Moment hierarchy for the transverse-field Ising ferromagnet on the three-dimensional Lieb lattice, h = 2

Spins 1/2 with Pauli matrices X, Y, Z sit on the infinite three-dimensional Lieb lattice (a simple cubic lattice with an extra site on every bond). Its 3D cell has four sites (A, B1 to B3), and B1(0,1,0) is B1 shifted by (0,1,0) cells. Each cell's six bonds are equivalent, with J = −1: A–B1, A–B1(0,1,0), A–B2, A–B2(0,0,1), A–B3, A–B3(−1,0,0).
H = Σ J ZᵢZⱼ − h Σ Xᵢ counts each bond once, with h = 2. Bound the ground-state energy per site, e.

Bounds and proved ranges are rounded outwards (lower ends down, upper ends up). Gaps and percentages come from the printed numbers.

Let z be the mean of ⟨ZZ⟩ over the bonds and x(A), x(B) those of ⟨X⟩ over each letter's sites. Then e = −1.5 z − 0.5 x(A) − 1.5 x(B). Squares give a first bound. Products are symmetrized, so that anticommuting strings cancel, and a string outside H is bounded by ±1.
Call A site 0 and B1, B2, B3, B1(0,1,0), B2(0,0,1), B3(−1,0,0) sites 1 to 6, with T₁ = Z₀Z₁+Z₀Z₂+Z₀Z₃+Z₀Z₄+Z₀Z₅+Z₀Z₆ and T₂ = X₀. For V = −1.3 + 0.1 T₁ + T₂,
  0 ≤ V² = 1.69 − 0.26 T₁ − 2.6 T₂ + 0.01 T₁² + 0.2 T₁T₂ + T₂².
On average T₁ = 6z, T₂ = x(A), T₁² ≤ 36, T₁T₂ = 0 and T₂² = 1, so −1.56 z − 2.6 x(A) ≥ −3.05.
Call B1 site 0 and A, A(0,−1,0) sites 1 to 2, with T₁ = Z₀Z₁+Z₀Z₂ and T₂ = X₀. For V = −1.3 + 0.4 T₁ + T₂,
  0 ≤ V² = 1.69 − 1.04 T₁ − 2.6 T₂ + 0.16 T₁² + 0.8 T₁T₂ + T₂².
On average T₁ = 2z, T₂ = x(B), T₁² ≤ 4, T₁T₂ = 0 and T₂² = 1, so −2.08 z − 2.6 x(B) ≥ −3.33.
Multiplying by 5/26 and 15/26 and adding gives e ≥ −2.5077.

Any state bounds e from above. These repeat a unit along the given cell vectors, perhaps with commuting or disjoint gates on top, so that interval arithmetic can evaluate them on the infinite lattice.
optimized unit | repeated by | e ≤
four unentangled spins | (1,0,0) (0,1,0) (0,0,1) | −2.2360
four spins with 6 commuting gates exp(−iθSᶻSᶻ), one a bond, in local axes | (1,0,0) (0,1,0) (0,0,1) | −2.2530
one 16-site cluster | (1,1,−1) (1,0,1) (1,−1,−1) | −2.2477
one 16-site cluster joined by four 4-site gates | (1,0,1) (1,0,−1) (0,2,0) | −2.2561

The matrix ⟨P†Q⟩ over any list of operators is positive semidefinite in every state. A ground state averaged over symmetries keeps its energy, so entries can be equated under translations and 48 point operations, and many vanish or coincide by spin symmetries and time reversal. Optimizing over the remaining entries, or moments, is a semidefinite program, whose dual certificate is verified in interval arithmetic. Lists are centred on A and B1, with 1 included, and reach is the sum of an operator's sites' distances from the centre, in bonds. For example, with A, B1, B2, B3 as sites 0 to 3, the matrix's real part includes
P \ Q | Z₀ | Z₁ | Z₂ | Z₃ | iY₀
Z₀ | 1 | z | z | z | x(A)
Z₁ | z | 1 | ⟨Z₁Z₂⟩ | ⟨Z₁Z₂⟩ | 0
Z₂ | z | ⟨Z₁Z₂⟩ | 1 | ⟨Z₁Z₂⟩ | 0
Z₃ | z | ⟨Z₁Z₂⟩ | ⟨Z₁Z₂⟩ | 1 | 0
iY₀ | x(A) | 0 | 0 | 0 | 1

rung | operators added (how many at each centre) | moments | e ≥ | relative gap to −2.2561 | uncertified z, x(A), x(B) | seconds
1 | X, Y, Z to reach 1 (21+9); H's own bond strings to reach 1 (6+2) | 17 | −2.3536 | 4.3% | 0.56, 0.62, 0.80 | <0.1
2 | X, Y, Z to reach 3 (129+69); H's own bond strings to reach 7 (72+72) | 211 | −2.2931 | 1.6% | 0.56, 0.56, 0.78 | 0.6
3 | other Pauli strings on bonds to reach 3 (96+96) | 549 | −2.2676 | 0.51% | 0.54, 0.56, 0.79 | 1
4 | products of spins two steps apart to reach 2 (189+99) | 1235 | −2.2642 | 0.36% | 0.54, 0.55, 0.79 | 6
5 | X, Y, Z to reach 6 (531+603); H's own bond strings to reach 9 (150+114) | 3050 | −2.2607 | 0.20% | 0.54, 0.54, 0.78 | 50

Starting from rung 4's −2.2642, each group of operators is either dropped or extended by one shell, and the extensions' gains were used to choose rung 5:
operators | e ≥ if dropped | next reach (how many) | moments | e ≥ if extended
X, Y, Z | −2.2716 | 4 (183+207) | 1613 | −2.2621
H's own bond strings | −2.2647 | 9 (150+114) | 1498 | −2.2641
other Pauli strings on bonds | −2.2706 | 5 (336+176) | 2025 | −2.2625
products of spins two steps apart | −2.2676 | 4 (459+369) | 3008 | −2.2625
Dropping X, Y, Z costs most, 0.0074 or 91% of that rung's gap. Of the extensions that were run, that of X, Y, Z gains most, 0.0021 or 26% of that rung's gap.

Rung 5 raises the −2.5077 worked out above to −2.2607, with a separate certificate that isn't printed. So −2.2607 ≤ e ≤ −2.2561, which is 0.0201 to 0.0247 below the unentangled state's −2.2360. Quantum Monte Carlo on 864 sites at temperature 1/10 gives an uncertified −2.2563 ± 0.0005. Minimizing and maximizing a mean under rung 4 and e ≤ −2.2561 bounds it too.
symmetry-averaged mean | rung 5, uncertified | best trial state | proved range
z | 0.542 | 0.550 | 0.433 to 0.629
x(A) | 0.542 | 0.527 | 0.428 to 0.674
x(B) | 0.784 | 0.778 | 0.719 to 0.854
ZZ on A–A(1,0,0) (2 steps) | 0.661 | not run | 0.469 to 0.800
ZZ on A–B1(1,0,0) (3 steps) | 0.488 | not run | 0.340 to 0.604
ZZ on A–B1(0,−1,0) (3 steps) | 0.487 | not run | 0.328 to 0.608
ZZ on A–A(1,1,0) (4 steps) | 0.652 | not run | not run
ZZ on A–A(2,0,0) (4 steps) | 0.649 | not run | not run

At other values of h, rung 4 and a state with commuting gates, its repeating unit and angles chosen afresh for each row, give these bounds, beside the rung's uncertified means:
h | e ≥ | e ≤ | relative gap | z | x(A) | x(B) | ZZ on A–A(1,0,0)
0.5 | −1.5516 | −1.5515 | 0.0064% | 0.97 | 0.09 | 0.24 | 0.99
1 | −1.7015 | −1.7011 | 0.024% | 0.87 | 0.20 | 0.46 | 0.96
1.5 | −1.9407 | −1.9376 | 0.16% | 0.73 | 0.35 | 0.64 | 0.87
2.5 | −2.6695 | −2.6488 | 0.78% | 0.30 | 0.79 | 0.92 | 0.28
3 | −3.1318 | −3.1232 | 0.28% | 0.19 | 0.90 | 0.96 | 0.09
4 | −4.0960 | −4.0930 | 0.073% | 0.13 | 0.95 | 0.98 | 0.03